The equation of state of the t–J model on a chain with four-rings and five sites per cell

Spin-½ electrons move on an infinite one-dimensional lattice with sites A, B, C, D and E in each cell, and the operators c are projected so that no site is doubly occupied. Each cell's bonds, with the far end's cell offset in brackets, are of four types:
  α: A–C, B–D
  β: A–D
  γ: B–C
  δ: B–E, E–C(1)
Coordination numbers are 2 for A, D and E, and 3 for B and C.

  H = Σ_bonds [−t T_ij + J(S_i·S_j − (1/4) n_i n_j)],

with T_ij = Σ_σ (c†_iσ c_jσ + h.c.), n_i = n_i↑ + n_i↓ and S_i the spin at i. Here t = 1 and J = 1. Let e(n) be the ground-state energy per site at n electrons per site. What do bounds on it prove about the chemical potential, the charge gap at n = 1/5 and phase separation?

Bounds are rounded outwards (lower ones down, upper ones up). Percentages come from the printed numbers.

Lower bounds come from Anderson's argument. In a symmetry-averaged state equivalent terms have equal means, so one cell of H − μ Σ n_i has the same mean as any cluster operator h with the same total coefficient for each type of term. That mean is at least the lowest level of h over all particle numbers. The equivalent sites are A ~ D and B ~ C. The coefficients are optimized on the sites A0 B0 C0 D0 E0, and then on A0 B0 C0 D0 E0 A1 B1 C1 D1, there with T_ij and S_i·S_j allowed on further pairs, in 0.8 s a point. Sites are named by position, so B1 is site B of cell 1. Upper bounds are from matrix-product states of bond dimension up to 56. The gap between the two is given relative to the energy that the upper bound gains over uncorrelated sites, filled at random.

At n = 1/5, with sites numbered from 1 as listed, the coefficients on five sites, at μ = −1.89, round to
  h = −1.14 T_13 − 0.86 T_24 − T_14 − T_23 − 2 T_25 + S_1·S_3 + S_2·S_4 + S_1·S_4 + S_2·S_3 + 2 S_2·S_5 − 0.26 n_1 n_3 − 0.24 n_2 n_4 − 0.25 n_1 n_4 − 0.25 n_2 n_3 − 0.5 n_2 n_5 + 2.1 n_1 + 1.68 n_4 + 2.6 n_2 + 1.18 n_3 + 1.89 n_5.
With 0, 1, 2, … electrons the lowest levels are about 0.00, −0.591, −0.585, 0.76, 2.62, 5.20. The proved minimum gives e ≥ [−0.5912 − 1.89]/5 ≥ −0.4963.

The table's other lower bounds, including all those on 9 sites, come from separate certificates that are not shown. Unless stated otherwise, what follows uses the better lower bound in each row. Each certificate holds at every density, as a line of slope μ below e(n).
n | lower bound, 5 sites | lower bound, 9 sites | upper bound | uncorrelated sites | gap | the better bound's line
1/10 | −0.2482 | −0.2482 | −0.2426 | −0.0030 | 2.3% | −0.0001 − 2.481n
1/5 | −0.4963 | −0.4730 | −0.4622 | −0.0120 | 2.4% | −0.031 − 2.21n
3/10 | −0.6818 | −0.6497 | −0.6387 | −0.0270 | 1.8% | −0.1628 − 1.623n
2/5 | −0.8575 | −0.7962 | −0.7888 | −0.0480 | 1.0% | −0.2406 − 1.389n
1/2 | −0.9063 | −0.8724 | −0.8499 | −0.0750 | 2.9% | −0.7174 − 0.31n
3/5 | −0.9383 | −0.8988 | −0.8844 | −0.1080 | 1.9% | −0.8004 − 0.164n
4/5 | −0.9375 | −0.8908 | −0.8719 | −0.1920 | 2.8% | −0.9868 + 0.12n
Exactly, e(0) = 0.

Since e is convex, its slopes on either side of n lie between those of any chords to a lower and a higher density. The best chords give:
  n = 1/10: μ ≥ (−0.2482 − 0)/0.1 ≥ −2.49 and μ ≤ (−0.4622 + 0.2482)/0.1 ≤ −2.14
  n = 1/5: μ ≥ (−0.4730 + 0.2426)/0.1 ≥ −2.31 and μ ≤ (−0.6387 + 0.4730)/0.1 ≤ −1.65
  n = 3/10: μ ≥ (−0.6497 + 0.4622)/0.1 ≥ −1.88 and μ ≤ (−0.7888 + 0.6497)/0.1 ≤ −1.39
  n = 2/5: μ ≥ (−0.7962 + 0.6387)/0.1 ≥ −1.58 and μ ≤ (−0.8499 + 0.7962)/0.1 ≤ −0.53
  n = 1/2: μ ≥ (−0.8724 + 0.7888)/0.1 ≥ −0.84 and μ ≤ (−0.8844 + 0.8724)/0.1 ≤ −0.12
  n = 3/5: μ ≥ (−0.8988 + 0.8499)/0.1 ≥ −0.49 and μ ≤ (−0.8719 + 0.8988)/0.2 ≤ 0.14
  n = 4/5: μ ≥ (−0.8908 + 0.8844)/0.2 ≥ −0.04
The charge gap at n = 1/5, the jump of the slope, is at most −1.65 + 2.31 = 0.66. Chords cannot show that it is positive.

If two densities coexist, e is linear between them. That rules out these pairs, and any that enclose them:
  0 and 1/5: mixed with weights 1/2 and 1/2, they have energy at least −0.2365, but e(1/10) ≤ −0.2426;
  1/10 and 3/10: mixed with weights 1/2 and 1/2, they have energy at least −0.4490, but e(1/5) ≤ −0.4622;
  1/5 and 2/5: mixed with weights 1/2 and 1/2, they have energy at least −0.6346, but e(3/10) ≤ −0.6387;
  3/10 and 1/2: mixed with weights 1/2 and 1/2, they have energy at least −0.7611, but e(2/5) ≤ −0.7888;
  2/5 and 3/5: mixed with weights 1/2 and 1/2, they have energy at least −0.8475, but e(1/2) ≤ −0.8499;
  1/2 and 4/5: mixed with weights 2/3 and 1/3, they have energy at least −0.8786, but e(3/5) ≤ −0.8844.

At a given μ the density minimizes e − μn. A line a + sn and a trial value Φ of e − μn then require a + (s − μ)n ≤ Φ.
  At μ = −2 the state with n = 1/5 reaches −0.0622, so n ≥ (−0.0622 + 0.0310)/(−2.21 + 2) ≥ 0.14 and n ≤ (−0.0622 + 0.1628)/(−1.623 + 2) ≤ 0.27.
  At μ = −1.4 the state with n = 2/5 reaches −0.2288, so n ≥ (−0.2288 + 0.1628)/(−1.623 + 1.4) ≥ 0.29 and n ≤ (−0.2288 + 0.7174)/(−0.31 + 1.4) ≤ 0.45.
  At μ = −0.9 the state with n = 2/5 reaches −0.4288, so n ≥ (−0.4288 + 0.2406)/(−1.389 + 0.9) ≥ 0.38 and n ≤ (−0.4288 + 0.7174)/(−0.31 + 0.9) ≤ 0.49.
  At μ = −0.4 the state with n = 1/2 reaches −0.6499, so n ≥ (−0.6499 + 0.2406)/(−1.389 + 0.4) ≥ 0.41 and n ≤ (−0.6499 + 0.8004)/(−0.164 + 0.4) ≤ 0.64.